Two-sided bounds on the π ionization energies of proflavine

Proflavine, C₁₃H₁₁N₃, has the SMILES Nc1ccc2cc3ccc(N)cc3nc2c1, whose order numbers its heavy atoms. It is held planar, with these (y, z) in Å and their images under y → −y: N1 (4.80, 1.27), C2 (3.60, 0.58), C3 (3.64, −0.85), C4 (2.49, −1.58), C5 (1.21, −0.94), C6 (0, −1.64), C12 (−2.38, 1.23), C13 (−1.16, 0.51), N14 (0, 1.19), H on N1 (4.81, 2.28), H on N1 (5.68, 0.79). The other hydrogens lie on the outer bisectors, with C–H = 1.09 Å. Ĥ is the Coulomb Hamiltonian of 18 π electrons (92 more are frozen) in 11 orbitals: π₁² π₂² π₃² π₄² π₅² π₆² π₇² π₈² π₉² of Hartree–Fock (RHF) in 6-31G, and the lowest 2 of the 7 virtual π combinations closest to the STO-3G space. Its rounded integrals define a finite-basis problem, not the continuum one. Energies are in eV, with totals counted from E(RHF) = −661.806 Eh. The Fock levels are π₁ −15.32, π₂ −14.43, π₃ −13.51 (23% each on N1 and N11), π₄ −11.78 (20% each on N1 and N11), π₅ −11.64 (23% on N14), π₆ −9.60 (17% on C6), π₇ −9.18 (17% each on C12 and C16), π₈ −7.30 (17% each on C5 and C7), π₉ −6.90, π₁₀ 3.48 (25% on C6) and π₁₁ 5.67 (20% each on C13 and C15). Percentages are uncertified weights of orbitals on atoms and, below, of vectors in excitations i → a of the RHF determinant (only the largest are listed).

ψ is the lowest of 620 ¹A₁ states (in C₂v). Bound the vertical ionization energies I₁ ≤ I₂ ≤ …, counted within each symmetry, to ²B₁ and ²A₂ states of C₁₃H₁₁N₃⁺ in the same orbitals, with trial spaces of up to n + 1 holes and n particles (1h, 2h1p, …) and sharp floors under higher levels. Bounds are rounded outwards. Widths are taken from the printed bounds; other table entries, intermediate steps and diagnostics use unrounded values.

As exceptions, the intervals for I + ε and comparisons between bounds come from the printed numbers. In the tables, the Ritz value θ₁ is an upper bound, and so is rounded up.

A converged Temple bound fixes ψ's energy at −0.6790. Counted from there, Ritz values θ_j are upper bounds on I_j. Let W be the Gram matrix of their residuals, with W₁₁ = σ₁². Let β_m be level m + 1, rounded down after an untimed diagonalization and proved by a Cholesky factorization, so that I_(m+1) ≥ β_m. If θ_m < β_m, the eigenvalues of the m×m matrix θ_j δ_jk − W_jk/√((β_m − θ_j)(β_m − θ_k)) are lower bounds on I₁ to I_m (Lehmann; Temple for m = 1).

²B₁ has 2730 states, beginning with 93% π₉ hole, 87% π₆ hole, 84% π₅ hole and 65% π₉² → π₁₀, and β₁ = 8.85, β₂ = 10.69 and β₃ = 11.66. The bare π₉ hole has θ = 6.902 + 0.679, and 42% of its variance is from 2h1p terms; its largest part is 8.4% π₇ π₉ → π₁₁. At 3h2p, θ₁ = 6.474, θ₂ = 8.891, W₁₁ = 1.051, W₂₂ = 1.336 and |W₁₂| = 0.1206. Temple gives I₁ ≥ 6.474 − 1.051/(8.85 − 6.474) ≈ 6.03. For m = 2 the diagonal is 6.474 − 1.051/4.216 = 6.22 and 8.891 − 1.336/1.799 = 8.15, and the coupling 0.1206/√(4.216×1.799) = 0.0438, so I₁ ≥ 6.22 and I₂ ≥ 8.14.
space | size | ms | θ₁ | σ₁ | I₁ ≥ (m = 1) | I₁ ≥ (m = 2) | I₁ ≥ (m = 3) | I₂ without β₁ | I₃ without β₂
1h | 5 | 23 | 7.59 | 4.63 | −9.34 | −44.77 | – | [0.69, 10.28] | ≤ 12.32
2h1p | 86 | 19 | 6.97 | 3.52 | 0.39 | −0.83 | −24.93 | [3.66, 9.43] | [4.40, 11.31]
3h2p | 610 | 46 | 6.48 | 1.03 | 6.03 | 6.22 | 6.27 | [8.40, 8.90] | [8.94, 10.75]
4h3p | 1780 | 750 | 6.449 | 0.445 | 6.365 | 6.401 | 6.410 | [8.775, 8.857] | [10.46, 10.71]
At 4h3p, m = 3 is 2.2 times as tight as Temple. At 2h1p, m = 3 is 4.8 times looser than Temple.

²A₂ has 2715 states, beginning with 93% π₈ hole, 89% π₇ hole, 87% π₄ hole and 75% π₈ π₉ → π₁₀, and β₁ = 8.54, β₂ = 10.99 and β₃ = 12.28. The bare π₈ hole has θ = 7.295 + 0.679, and 40% of its variance is from 2h1p terms; its largest part is 8.6% π₆ π₈ → π₁₀. At 3h2p, Temple gives I₁ ≥ 6.906 − 1.039²/(8.54 − 6.906) ≈ 6.24.
space | size | ms | θ₁ | σ₁ | I₁ ≥ (m = 1) | I₁ ≥ (m = 2) | I₁ ≥ (m = 3) | I₂ without β₁ | I₃ without β₂
1h | 4 | 23 | 7.98 | 4.58 | −29.14 | −9.57 | – | [1.03, 9.86] | ≤ 12.47
2h1p | 85 | 25 | 7.42 | 3.57 | −3.94 | 2.57 | −8.34 | [4.77, 9.09] | [5.27, 11.62]
3h2p | 605 | 42 | 6.91 | 1.04 | 6.24 | 6.64 | 6.70 | [8.24, 8.59] | [9.79, 11.05]
4h3p | 1775 | 800 | 6.880 | 0.434 | 6.765 | 6.833 | 6.844 | [8.497, 8.552] | [10.82, 11.01]
At 4h3p, m = 3 is 3.2 times as tight as Temple.

The best bounds, including those from β, compare with Koopmans' theorem (ε is the Fock level, as rounded) as follows, for the distinct tabulated levels enclosed to within 2 eV:
state | largest part | I | width/I | Koopmans' −ε | I + ε
1 ²B₁ | 93% π₉ hole | [6.410, 6.449] | 0.61% | 6.90 | [−0.490, −0.451]
1 ²A₂ | 93% π₈ hole | [6.844, 6.880] | 0.52% | 7.30 | [−0.456, −0.420]
2 ²A₂ | 89% π₇ hole | [8.54, 8.552] | 0.14% | 9.18 | [−0.640, −0.628]
2 ²B₁ | 87% π₆ hole | [8.85, 8.857] | 0.079% | 9.60 | [−0.750, −0.743]
3 ²B₁ | 84% π₅ hole | [10.69, 10.71] | 0.19% | 11.64 | [−0.95, −0.93]
3 ²A₂ | 87% π₄ hole | [10.99, 11.01] | 0.18% | 11.78 | [−0.79, −0.77]